How far apart must charges 1 and −1 be to hold a σ electron?

In atomic units and in the continuum, h = −∇²/2 − 1/r₁ + 1/r₂, with the centres fixed R apart. Bound R*, the infimum of the R at which h has a negative level with angular momentum 0 about the axis.

Bounds within the proof are rounded outwards (lower ones down, upper ones up), with P's coefficients rounded down. Gaps come from the printed bounds.

1. A positive supersolution. Put ξ = (r₁ + r₂)/R, η = (r₂ − r₁)/R, y = 1/(ξ + 1), x = (1 − η)/2 and ψ = yˢe^(βη)P(x). Then hψ/ψ is a positive multiple of GP/P − f, with
f = s(s − 1) − 2s²y and GP = x(1 − x)(4βP′ − 4β²P − P″) + (1 − 2x)((2β − 2R)P − P′).
By Barta's inequality, P > 0 and GP ≥ P·sup f prove h ≥ 0 at this angular momentum. That carries over to all smaller R, since in units of R the operator R²h is linear in R, and purely kinetic at R = 0. x runs over [0, 1], where a polynomial is nonnegative if its coefficients' running sums are. Each P below has positive running sums.
At R = 0.42, s = 0.5 gives f = −0.25 − 0.5y ≤ −0.25. With β = 0.3, P = 1 has GP + 0.25P = 0.01 + 0.12x + 0.36x², with running sums 0.01, 0.13, 0.49.
At R = 0.57, s = 0.5 gives f = −0.25 − 0.5y ≤ −0.25. With β = 0.2, P = 1 − 0.49x has GP + 0.25P = 0.1881x − 0.0948x² − 0.0784x³, with running sums 0, 0.1881, 0.0933, 0.0149.
At R = 0.62, s = 0.5 gives f = −0.25 − 0.5y ≤ −0.25. With β = 0.2, P = 1 − 0.59x + 0.05x² has GP + 0.25P = 0.0161x + 0.0857x² − 0.0984x³ + 0.008x⁴, with running sums 0, 0.0161, 0.1018, 0.0034, 0.0114.
At R = 0.63, s = 0.5 gives f = −0.25 − 0.5y ≤ −0.25. With β = 0.1, P = 1 − 0.81x + 0.198x² − 0.015x³ has GP + 0.25P = 0.0001x + 0.00022x² + 0.03519x³ − 0.00528x⁴ − 0.0006x⁵, with running sums 0, 0.0001, 0.00032, 0.03551, 0.03023, 0.02963.

2. A bound state at R = 1.1. Take e^(−0.1ξ)Y with Y = 1 + η + 0.3η² + 0.006η³. The volume element is (ξ² − η²)dξ dη. So for charges Z₁ and Z₂ and a decay rate w in ξ, ⟨h⟩ = 2⟨w²(ξ² − 1) + (1 − η²)Y′²/Y² − R(Z₁ + Z₂)ξ − R(Z₁ − Z₂)η⟩/(R²⟨ξ² − η²⟩), with separate averages over ξ and η. The weight e^(−0.2ξ) on ξ > 1 gives ⟨ξ⟩ = 6 and ⟨ξ²⟩ = 61. Also
Y² = 1 + 2η + 1.6η² + 0.612η³ + 0.102η⁴ + 0.0036η⁵ + 0.000036η⁶ and (1 − η²)Y′² = 1 + 1.2η − 0.604η² − 1.1784η³ − 0.395676η⁴ − 0.0216η⁵ − 0.000324η⁶.
The weight Y² has mean about 1.55374 on |η| < 1, and gives ⟨η⟩ ≈ 0.50818, ⟨η²⟩ ≈ 0.42987 and ⟨(1 − η²)Y′²/Y²⟩ ≈ 0.46307. So
⟨h⟩ ≈ 2(0.1²·60 + 0.46307 − 2.2·0.50818)/(1.1²(61 − 0.42987)), and ⟨h⟩ ≤ −0.0014. The continuum starts at 0, so there is a level.

Result: 0.63 ≤ R* ≤ 1.1. Relative to the upper bound, 1.1, the gaps are 61.8% (degree 0), 48.2% (degree 1), 43.6% (degree 2) and 42.7% (degree 3).

Second case. Bound R*, the infimum of the R at which h has a negative level with angular momentum 1 about the axis.

1. A positive supersolution. Put ξ = (r₁ + r₂)/R, η = (r₂ − r₁)/R, y = 1/(ξ + 1), x = (1 − η)/2 and ψ = ρe^(iφ)·yˢe^(βη)P(x), with ρ and φ cylindrical. Then hψ/ψ is a positive multiple of GP/P − f, with
f = s(s − 3) − 2s(s − 1)y and GP = x(1 − x)(4βP′ − 4β²P − P″) + (1 − 2x)((4β − 2R)P − 2P′).
At R = 3.1, s = 1.5 gives f = −2.25 − 1.5y ≤ −2.25. With β = 1, P = 1 has GP + 2.25P = 0.05 + 0.4x + 4x², with running sums 0.05, 0.45, 4.45.
At R = 3.5, s = 1.5 gives f = −2.25 − 1.5y ≤ −2.25. With β = 1.5, P = 1 + 0.625x has GP + 2.25P = 0.03125x + 0.875x² + 5.625x³, with running sums 0, 0.03125, 0.90625, 6.53125.
At R = 3.7, s = 1.5 gives f = −2.25 − 1.5y ≤ −2.25. With β = 1.2, P = 1 − 0.18x − 0.35x² has GP + 2.25P = 0.01 + 0.019x − 0.0127x² + 2.5192x³ − 2.016x⁴, with running sums 0.01, 0.029, 0.0163, 2.5355, 0.5195.

2. A bound state at R = 4.8. Take ρe^(iφ)·e^(−0.24ξ)Y with Y = 1 + 2η + 2η² + η³. The prefactor is harmonic, so it only changes the weights. The weight (ξ² − 1)e^(−0.48ξ) on ξ > 1 gives ⟨ξ⟩ = 973/148 and ⟨ξ²⟩ = 24769/444. Also
Y² = 1 + 4η + 8η² + 10η³ + 8η⁴ + 4η⁵ + η⁶ and (1 − η²)Y′² = 4 + 16η + 24η² + 8η³ − 19η⁴ − 24η⁵ − 9η⁶.
The weight (1 − η²)Y² has mean 20/9 on |η| < 1, and gives ⟨η⟩ = 97/175, ⟨η²⟩ = 107/275 and ⟨(1 − η²)Y′²/Y²⟩ = 354/175. So
⟨h⟩ ≈ 2(0.24²·54.786 + 2.0229 − 9.6·0.55429)/(4.8²(55.786 − 0.38909)), and ⟨h⟩ ≤ −0.00022.

Result: 3.7 ≤ R* ≤ 4.8. Relative to the upper bound, 4.8, the gaps are 35.4% (degree 0), 27.1% (degree 1) and 22.9% (degree 2).

Third case. Bound R*, the infimum of the R at which h has a negative level with angular momentum 2 about the axis.

1. A positive supersolution. Put ξ = (r₁ + r₂)/R, η = (r₂ − r₁)/R, y = 1/(ξ + 1), x = (1 − η)/2 and ψ = ρ²e^(2iφ)·yˢe^(βη)P(x), with ρ and φ cylindrical. Then hψ/ψ is a positive multiple of GP/P − f, with
f = s(s − 5) − 2s(s − 2)y and GP = x(1 − x)(4βP′ − 4β²P − P″) + (1 − 2x)((6β − 2R)P − 3P′).
At R = 8.2, s = 2.5 gives f = −6.25 − 2.5y ≤ −6.25. With β = 1.7, P = 1 has GP + 6.25P = 0.05 + 0.84x + 11.56x², with running sums 0.05, 0.89, 12.45.
At R = 8.7, s = 2.5 gives f = −6.25 − 2.5y ≤ −6.25. With β = 1.5, P = 1 − 0.8x has GP + 6.25P = 0.25 − 0.08x + 7.56x² − 7.2x³, with running sums 0.25, 0.17, 7.73, 0.53.
At R = 9.3, s = 2.5 gives f = −6.25 − 2.5y ≤ −6.25. With β = 2, P = 1 − 0.12x − 0.56x² has GP + 6.25P = 0.01 + 0.042x + 0.692x² + 8.608x³ − 8.96x⁴, with running sums 0.01, 0.052, 0.744, 9.352, 0.392.

2. A bound state at R = 11. Take ρ²e^(2iφ)·e^(−0.3ξ)Y with Y = 1 + 3η + 4η² + 4η³ + 2η⁴. The weight (ξ² − 1)²e^(−0.6ξ) on ξ > 1 gives ⟨ξ⟩ = 1099/129 and ⟨ξ²⟩ = 11119/129. Also
Y² = 1 + 6η + 17η² + 32η³ + 44η⁴ + 44η⁵ + 32η⁶ + 16η⁷ + 4η⁸ and (1 − η²)Y′² = 9 + 48η + 127η² + 192η³ + 136η⁴ − 48η⁵ − 208η⁶ − 192η⁷ − 64η⁸.
The weight (1 − η²)²Y² has mean about 3.34030 on |η| < 1, and gives ⟨η⟩ = 5285/9404, ⟨η²⟩ = 1731/4702 and ⟨(1 − η²)Y′²/Y²⟩ = 42599/9404. So
⟨h⟩ ≈ 2(0.3²·85.194 + 4.5299 − 22·0.56199)/(11²(86.194 − 0.36814)), and ⟨h⟩ ≤ −0.00003.

Result: 9.3 ≤ R* ≤ 11. Relative to the upper bound, 11, the gaps are 25.5% (degree 0), 20.9% (degree 1) and 15.5% (degree 2).